Ground-state bootstrap of two coupled Kerr oscillators with two-photon driving

Bosonic modes a and b have, with no cut-off on the number of quanta,
  H = a†²a² − 4a†a + 0.25(a†² + a²) + b†²b² − 4b†b + 0.25(b†² + b²) − 0.5(a†b + b†a).
Bound its lowest eigenvalue E₀ on both sides.

Bounds, including derived ones, are rounded outwards (lower ones down, upper ones up). Widths and growth factors come from the printed numbers.

Means are taken in a ground state, averaged over (a, b) → (−a, −b), (a, b) → (b, a) and complex conjugation, so they are real. The equations of motion are
  [a, H] = 2a†a² + 0.5a† − 4a − 0.5b
  [b, H] = 2b†b² − 0.5a + 0.5b† − 4b
Stationarity, ⟨[O, H]⟩ = 0, gives
  O = a²: 4⟨a†a³⟩ − 6⟨a²⟩ + ⟨a†a⟩ − ⟨ab⟩ + 0.5 = 0
  O = ab: 2⟨a†a²b⟩ + 2⟨b†ab²⟩ − 0.5⟨a²⟩ − 8⟨ab⟩ + ⟨b†a⟩ − 0.5⟨b²⟩ = 0
  O = b²: 4⟨b†b³⟩ − ⟨ab⟩ − 6⟨b²⟩ + ⟨b†b⟩ + 0.5 = 0
No operator lowers the ground energy, so ⟨O†[H, O]⟩ ≥ 0:
  O = a: −2⟨a†²a²⟩ − 0.5⟨a²⟩ + 4⟨a†a⟩ + 0.5⟨b†a⟩ ≥ 0
  O = a†: 2⟨a†²a²⟩ + 0.5⟨a²⟩ − 0.5⟨b†a⟩ − 4 ≥ 0
  O = a†a: −⟨a²⟩ + 0.5⟨b†a⟩ ≥ 0
  O = a†b: 2⟨a†²b†a²b⟩ − 2⟨a†b†²ab²⟩ + 0.5⟨a†b†a²⟩ + 0.5⟨b†a²b⟩ − 0.5⟨a†ab²⟩ + 4⟨a†b†ab⟩ − 0.5⟨b†²ab⟩ − 2⟨b†²b²⟩ + 0.5⟨b†a⟩ − 0.5⟨b²⟩ ≥ 0

For a short certificate, H equals −16.2 + v†Gv, where the positive pivots of G's Gaussian elimination show that it is a sum of squares:
  v = (b², a², b†b, b†a, a†b, a†a, 1), G = [0.059, 0.0554, 0, 0, 0, 0, 0.25; 0.0554, 0.059, 0, 0, 0, 0, 0.25; 0, 0, 0.941, −0.185, 0.185, −0.0799, −2.51045; 0, 0, −0.185, 0.0799, −0.0554, 0.185, −0.065; 0, 0, 0.185, −0.0554, 0.0799, −0.185, −0.065; 0, 0, −0.0799, 0.185, −0.185, 0.941, −2.51045; 0.25, 0.25, −2.51045, −0.065, −0.065, −2.51045, 16.2], pivots ≈ 0.059, 0.0070, 0.94, 0.044, 0.035, 0.018, 0.12
So E₀ ≥ −16.2.

By themselves, squares O†O with O above degree 2 add nothing, since their leading terms can't cancel. They count in the rows that impose both ⟨O†O⟩ ≥ 0 and ⟨O†[H, O]⟩ ≥ 0. The table has the least and greatest ⟨H⟩ that the constraints allow, for all O up to a degree, from exactly checked semidefinite duals. The width between them is relative to 2.49, the best upper bound's gain over the best coherent state, whose energy is about −12.5.

constraints | free moments | lower | upper | width | seconds
squares only | 15 | −15.23 | none | — | 0.04
both, degree 2 | 21 | −15.18 | −4.50 | 4.3 | 0.1
both, degree 3 | 44 | −15.060 | −13.45 | 0.65 | 0.3
both, degree 4 | 78 | −15.000 | −14.63 | 0.15 | 2
both, degree 5 | 125 | −14.98529118 | −14.971 | 0.0057 | 14

A trial state with 30 oscillator states a mode gives E₀ ≤ −14.98529087. With constraints left out at degree 4, each bound's distance from the opposite end of the best interval, [−14.98529118, −14.98529087], grows by the factor in brackets:

restriction | lower | upper
O above degree 2 only annihilates | −15.11 (×8.5) | −5.19 (×28)
O above degree 2 has at most one creation operator | −15.038 (×3.6) | −7.56 (×21)
no O above degree 2 mixes modes | −15.055 (×4.7) | −12.54 (×6.9)
⟨O†[H, O]⟩ ≥ 0 only to degree 3, stationarity kept | −15.000 (×1.0) | −14.38 (×1.7)
⟨O†O⟩ only to degree 3 | −15.034 (×3.3) | −14.32 (×1.9)

With ⟨H⟩ at most the trial state's energy, the constraints bound other means, beside uncertified values.

mean of | certified at degree 4 | an optimum with squares only
a†a | [2.796, 2.867] | 2.84
a†²a² | [5.83, 6.15] | 5.89
a†² + a² | [−3.66, −3.47] | −3.63
a†b + b†a | [4.97, 5.12] | 4.97
a†b† + ab | [−4.47, −4.20] | −4.40
a†b†ab | [7.64, 8.03] | 7.86

The best coherent state, rounded to a = 1.6i and b = 1.6i, gives E₀ ≤ −12.492. On the Fock states |2, 3⟩, |3, 2⟩, |3, 4⟩, |4, 1⟩, |4, 3⟩,
  H = [−12, −1.5, 0, 0, 0.5√3; −1.5, −12, 0.5√3, −√2, 0; 0, 0.5√3, −10, 0, −2; 0, −√2, 0, −8, 0.25√6; 0.5√3, 0, −2, 0.25√6, −10],
and the vector (0.89, 1, −0.42, 0.28, −0.44) gives E₀ ≤ −14.09. The ratio ⟨a†²a²⟩/⟨a†a⟩² is in [0.709, 0.787], so the number distribution is narrower than Poisson's.